A particle in a heptomino

· · A · ·
B C D E F
G · · · ·

A to G are unit squares. Bound the lowest eigenvalue λ of the continuum −∇² in the lettered region, with ψ = 0 on its walls. Where is the coarse lower bound's slack?

Bounds are rounded outwards (lower ones down, upper ones up). Gaps come from the printed bounds.

Enlarging the region lowers λ, so the enclosing 5×3 box gives λ ≥ π²(1/25 + 1/9) ≥ 1.491. Rounding it into a disc of the same area 7 also lowers it (Faber–Krahn), so λ ≥ 2.4048²π/7 ≥ 2.595. Along a wall-to-wall chord of length ℓ, the kinetic energy is at least π²/ℓ² per unit probability. Summed over the axis-parallel chords through a point, 1/ℓ² is 1/25 + 1/4 = 29/100 in B and D; 1/25 + 1 = 26/25 in C, E and F; 1/4 + 1 = 5/4 in A and G. So λ ≥ 29π²/100 ≥ 2.862.

The inscribed 5×1 rectangle BCDEF gives λ ≤ 26π²/25 ≤ 10.27. A better trial state mixes the normalized ground states of three rectangles, each extended by zero: u₁ on BCDEF (5×1, level 10.27), u₂ on AD (1×2, level 12.34) and u₃ on BG (1×2, level 12.34). Where they overlap, (∫uᵢuⱼ, ∫∇uᵢ·∇uⱼ) is (0.338, 0.970) for u₁u₂; (0.104, 0.300) for u₁u₃. These are rounded to the safe side, and ψ = 5u₁ + 3u₂ + u₃ has ∫ψ² ≥ 46.18 and ∫|∇ψ|² ≤ 412.25, so λ ≤ 8.928.

Hersch's method gives each shared edge its own number p, and adds p∫ψ² over that edge to the energy on one side and −p∫ψ² on the other, which changes nothing in total. Each square then separates into intervals with these Robin coefficients at their ends (∞ at walls), and λ is at least the lowest square's level. The table gives each interval's two coefficients and its ground state, with rounded constants and coordinates measured within the square, and adds up the exact levels, each rounded down.

square | x ends: ground state | y ends: ground state | level ≥
A | (∞, ∞): sin(πx) | (−1.7, ∞): sinh(1.55(1−y)) | 9.86 − 2.42 = 7.44
B | (∞, 0): sin(πx/2) | (1.7, ∞): sin(2.22(1−y)) | 2.46 + 4.94 = 7.40
C | (0, −1.4): cosh(1.54x) | (∞, ∞): sin(πy) | −2.36 + 9.86 = 7.50
D | (1.4, 1.6): cos(1.54x − 0.74) | (∞, 1.7): sin(2.22y) | 2.37 + 4.94 = 7.31
E | (−1.6, 1.7): sinh(1.60(1−x) + 1.7) | (∞, ∞): sin(πy) | −2.55 + 9.86 = 7.31
F | (−1.7, ∞): sinh(1.55(1−x)) | (∞, ∞): sin(πy) | −2.42 + 9.86 = 7.44
G | (∞, ∞): sin(πx) | (∞, −1.7): sinh(1.55y) | 9.86 − 2.42 = 7.44

Hence λ ≥ 7.31, set by D and E. Subdividing tightens this. Each row below uses the optimal p on its grid for the lower bound, and Rayleigh–Ritz with piecewise biquadratic functions for the upper one. Graded parts grow as 1:3:5:… from both ends.

parts per side | numbers p | functions | lower | upper | gap/upper | time
1 | 6 | 13 | 7.37 | 8.26 | 11% | 6 ms
2 equal | 40 | 81 | 7.48 | 8.12 | 7.9% | 10 ms
4 equal | 192 | 385 | 7.73 | 8.05 | 4.0% | 30 ms
8 equal | 832 | 1665 | 7.87 | 8.03 | 2.0% | 70 ms
8 graded | 832 | 1665 | 7.942 | 8.008 | 0.82% | 80 ms
16 graded | 3456 | 6913 | 7.986 | 8.006 | 0.25% | 0.4 s

The certificate's 7.31 closes 86% of the gap between the chords' 2.862 and the upper bound 8.006.

With undivided squares, the best p makes all 7 levels equal, and their Lagrange multipliers act as probabilities. On the best trial state the 7 inequalities have a total slack of 8.006 − 7.37 ≈ 0.64. The shares, uncertified, are:

square | multiplier | trial probability | slack
D | 57.4% | 60.3% | 72.8%
C | 13.6% | 13.1% | 7.3%
A | 14.9% | 12.6% | 7.7%
E | 10.3% | 10.6% | 6.8%
B | 2.8% | 2.5% | 4.8%
F | 0.3% | 0.5% | <0.1%
G | 0.7% | 0.4% | 0.6%